Rydberg blockade on a 13-site patch of the square lattice, at detuning Δ = 1.5

13 atoms sit on a square grid of spacing 1 (dots are empty):
  .  1  .  .
  2  3  4  5
  6  7  8  .
  9 10 11 12
  . 13  .  .
A radius of 1.6 blockades 30 pairs. No such pair may be doubly excited. In units of half the Rabi frequency, H = −Σ σˣᵢ − Δk on the allowed configurations, where k counts excited atoms and Δ = 1.5. Bound the lowest energy E₀.

Bounds, including those on Hψ/ψ, ⟨k⟩ and the cliques' levels, are rounded outwards (lower ones down, upper ones up). Widths come from the printed bounds.

Keeping the blockade only inside the cliques {1,2,3}, {4,5,8}, {6,7,9,10}, {11,12}, {13} enlarges the space, which can only lower the energy. Each clique is then a superatom whose drive grows as √size, with lowest level −(1.5 + √(2.25 + 4×4))/2 > −2.887, −(1.5 + √(2.25 + 4×3))/2 > −2.638, −(1.5 + √(2.25 + 4×2))/2 > −2.351 and −(1.5 + √(2.25 + 4×1))/2 = −2, so E₀ ≥ −2.887 − 2×2.638 − 2.351 − 2 = −12.514.

Off-diagonal elements are ≤ 0, so E₀ ≥ min Hψ/ψ for any ψ > 0 (Barta). The N(k) configurations with k excitations leave at most F(k) atoms free to be excited. Take ψ = 0.95ᵏ. Then Hψ/ψ (last column) is lowest for an excited set that leaves the most free:
k | N | such a set | its free atoms | F | −k/0.95 − 1.5k − 0.95F ≥
0 | 1 | {} | {1…13} | 13 | −12.35
1 | 13 | {5} | {1,2,3,6,7,9…13} | 10 | −12.06
2 | 48 | {5,12} | {1,2,3,6,7,9,10,13} | 8 | −12.71
3 | 63 | {1,5,12} | {6,7,9,10,13} | 5 | −12.41
4 | 27 | {1,5,12,13} | {6,7} | 2 | −12.12
5 | 2 | {1,5,6,12,13} | {} | 0 | −12.77
So this ψ gives E₀ ≥ −12.77. From above, ψ = 1.2ᵏ weights the rows by N×1.44ᵏ ≈ 1, 18.7, 99.5, 188, 116, 12.4. The unrounded weights give ⟨k⟩ ≥ 3.002, so E₀ ≤ −(1.5 + 2/1.2)⟨k⟩ ≤ −9.50.

Now let ψ be any function of k. Barta gives E₀ ≥ −12.39 if every ratio r(k) = ψ(k+1)/ψ(k) has F(k)r(k) ≤ 12.39 − 1.5k − k/r(k−1). Rounding each down:
  r(0) = 12.39/13 → 0.953
  r(1) = (12.39 − 1.5 − 1/0.953)/10 → 0.984
  r(2) = (12.39 − 3 − 2/0.984)/8 → 0.919
  r(3) = (12.39 − 4.5 − 3/0.919)/5 → 0.925
  r(4) = (12.39 − 6 − 4/0.925)/2 → 1.032
and finally 12.39 − 7.5 − 5/1.032 ≈ 0.045 ≥ 0. This is a tridiagonal eigenproblem with squared off-diagonals (k+1)F(k) = 13, 20, 24, 20, 10. Rayleigh's upper bound replaces F(k) by its mean (k+1)N(k+1)/N(k), giving 13, 2²×48/13 ≈ 14.8, 3²×63/48 ≈ 11.8, 4²×27/63 ≈ 6.86, 5²×2/27 ≈ 1.85.

Or each excited atom brings its own factor:
atoms | neighbours | factor | true occupation ≈
5, 12 | 5: {4,8} | 1.38 | 0.77
1, 13 | 1: {2,3,4} | 1.33 | 0.71
2, 9 | 2: {1,3,6,7} | 0.72 | 0.02
4, 11 | 4: {1,3,5,7,8} | 0.72 | 0.01
6 | 6: {2,3,7,9,10} | 0.94 | 0.34
3, 10 | 3: {1,2,4,6,7,8} | 0.49 | 0.02
8 | 8: {3,4,5,7,10,11,12} | 0.34 | 0.004
7 | 7: {2,3,4,6,8,9,10,11} | 0.94 | 0.29
Of the 154 configurations, none is worse than the first of these three:
  {2,4,9,11} excited, none free: −6 − 4/0.72 ≥ −11.556
  {3,5,9,11} excited, none free: −6 − 1/0.49 − 1/1.38 − 2/0.72 ≥ −11.544
  {3,5,10,12} excited, none free: −6 − 2/0.49 − 2/1.38 ≥ −11.531
So E₀ ≥ −11.556, against −12.77 with one factor.

Barta's and Rayleigh's bounds, each optimized separately, with parameters counted after symmetry and widths relative to the 2.9955 that driving provably gains below −7.5:
  ψ(k), from the two tridiagonal eigenvalues (5 parameters): [−12.3818, −9.6324], 92%
  a factor per excited atom (8 parameters): [−11.5185, −10.4766], 35%
  × a function of k (12 parameters): [−10.9984, −10.4816], 17%
  × a factor per free atom (19 parameters): [−10.5902, −10.4935], 3.2%
  × pair factors at distance 2 in the blockade graph (35 parameters): [−10.5610, −10.4936], 2.3%
  eigenvector (all 154 configurations): [−10.4956, −10.4955]

Elsewhere ψ(k) gives [−2.82, −2.57] at Δ = −4, [−7.97, −6.10] at Δ = 0, [−14.17, −11.40] at Δ = 2 and [−100.50, −100.09] at Δ = 20. For large Δ the ends approach −5Δ − 10/Δ and −5Δ − 1.85/Δ.